A spin glass with local fields on the honeycomb lattice, repeating every 18 sites

The infinite honeycomb lattice consists of the integer points (x, y) with x − y not divisible by 3, with metric R² = x² + xy + y². Spins σ = ±1 have H = −Σ J σσ′ − Σ η σ, with bonds on the pairs at R² = 1. The couplings have periods (3,3) and (−3,6). A cell's sites are a (1,0), b (0,1), c (2,1), d (0,2), e (1,2), f (3,2), g (−1,3), h (1,3), i (2,3), j (−1,4), k (0,4), l (2,4), m (−2,5), n (0,5), o (1,5), p (−1,6), q (1,6), r (0,7). Two letters name a bond, which may cross into the next cell. Unless listed, J = 1 and η = 0.

Sample 1: J = −1 on am, bd, fm, hk, jm, kn; η = −1 on a, f, l, q, r; η = 1 on k; η = −2 on g; η = 2 on d, j, n, p.
Sample 2: J = −1 on lo; η = −1 on d, g; η = 1 on b, o; η = 2 on n.
Sample 3: J = −1 on am, ap, eh, il, jk, no; η = −1 on j, r; η = 1 on d; η = −2 on h, i; η = 2 on b.
Sample 4: J = −1 on ab, cr, de, eh, il, jm, lo, qr; η = −1 on b, k, p; η = 1 on i, o; η = −2 on d, h, j; η = 2 on e, g, q.

Bound each sample's ground-state energy per cell, E₀, over all configurations of the infinite lattice.

Per cell, E = −S + 2W, where S is the sum of the strengths |J| and |η|, and W is that sum over the broken (positive) terms. A loop with a negative product of J, or a path [a…b] with a negative product of J and its two end fields, must break one of these terms. If such loops and paths are weighted so that those through each term add to at most its strength, their total weight is at most W. Those tried here repeat no letter, paths have at most 6 terms, and loops must close in the infinite lattice.

Sample 1 has S = 43. Its shortest candidates have 3 terms ([ap], [dg], [gj], [kn]), and the best weights give W ≥ 4. Breaking ap, dg, gj, kn in every cell would pay for these, but gives [amj] no break. Allowing up to 4, 5, 6 terms (15, 36, 79 candidates) gives 7, 7, 8.
The certificate puts weight 1 on [ap], [dg], [gj], [kn], [fmj], [noq], [pcr], [dehil]. So E₀ ≥ −43 + 2·8 = −27.
Setting σ = +1 only on d, j, k, m breaks de, dg, gj, jm, n, p (a single letter is a field), so W = 8 and E₀ = −27. The shortest loops and paths proved 50% of W. A ground state can break terms with spare strength only at zero density, and here these are ab, am, bd, bl, ce, fi, fr, gq, hk, jk, lo, np, qr.

Sample 2 has S = 33. Its shortest candidate has 3 terms ([bd]), and the best weights give W ≥ 1. Breaking bd in every cell would pay for it, but gives [blo] no break. Allowing up to 4, 5 terms (4, 8 candidates) gives 2, 3.
The certificate puts weight 1 on [blon], [dgqo], [gjkn]. So E₀ ≥ −33 + 2·3 = −27.
Setting σ = +1 on the whole cell breaks lo, d, g, so W = 3 and E₀ = −27. The shortest loops and paths proved 33% of W. Strength is spare on ab, am, ap, bd, ce, cp, cr, de, eh, fi, fm, fr, hi, hk, il, jm, np, qr.

Sample 3 has S = 36. Its shortest candidates have 4 terms ([dgj], [hkj]), and the best weights give W ≥ 1. Breaking j in every cell would pay for these, but gives [dgqr] no break. Allowing up to 5, 6 terms (7, 18 candidates) gives 2, 4.
The certificate puts weight 1 on [dgj], amjknp, cehifr, [bloqr]. So E₀ ≥ −36 + 2·4 = −28.
Setting σ = +1 only on a, b, d, e, g, l, o, q breaks ce, gj, jk, qr, so W = 4 and E₀ = −28. The shortest loops and paths proved 25% of W. Strength is spare on ab, bd, cp, de, fm, gq, hk, il, no, b, h, i.

Sample 4 has S = 44. Its shortest candidates have 3 terms ([dg], [gj], [hi]), and the best weights give W ≥ 3. Breaking dg, gj, hi in every cell would pay for these, but gives [bap] no break. Allowing up to 4, 5 terms (14, 35 candidates) gives 5, 6.
The certificate puts weight 1 on [dg], [gj], [ecp], [kno], [blih], [ifrq]. So E₀ ≥ −44 + 2·6 = −32.
Setting σ = −1 only on b, d, h, j, k, l, r breaks dg, fr, gj, hi, kn, p, so W = 6 and E₀ = −32. The shortest loops and paths proved 50% of W. Strength is spare on ab, am, ap, bd, cr, de, eh, fm, gq, hk, jk, jm, lo, np, oq, d, e, h, j, q.

All this took 0.1 s.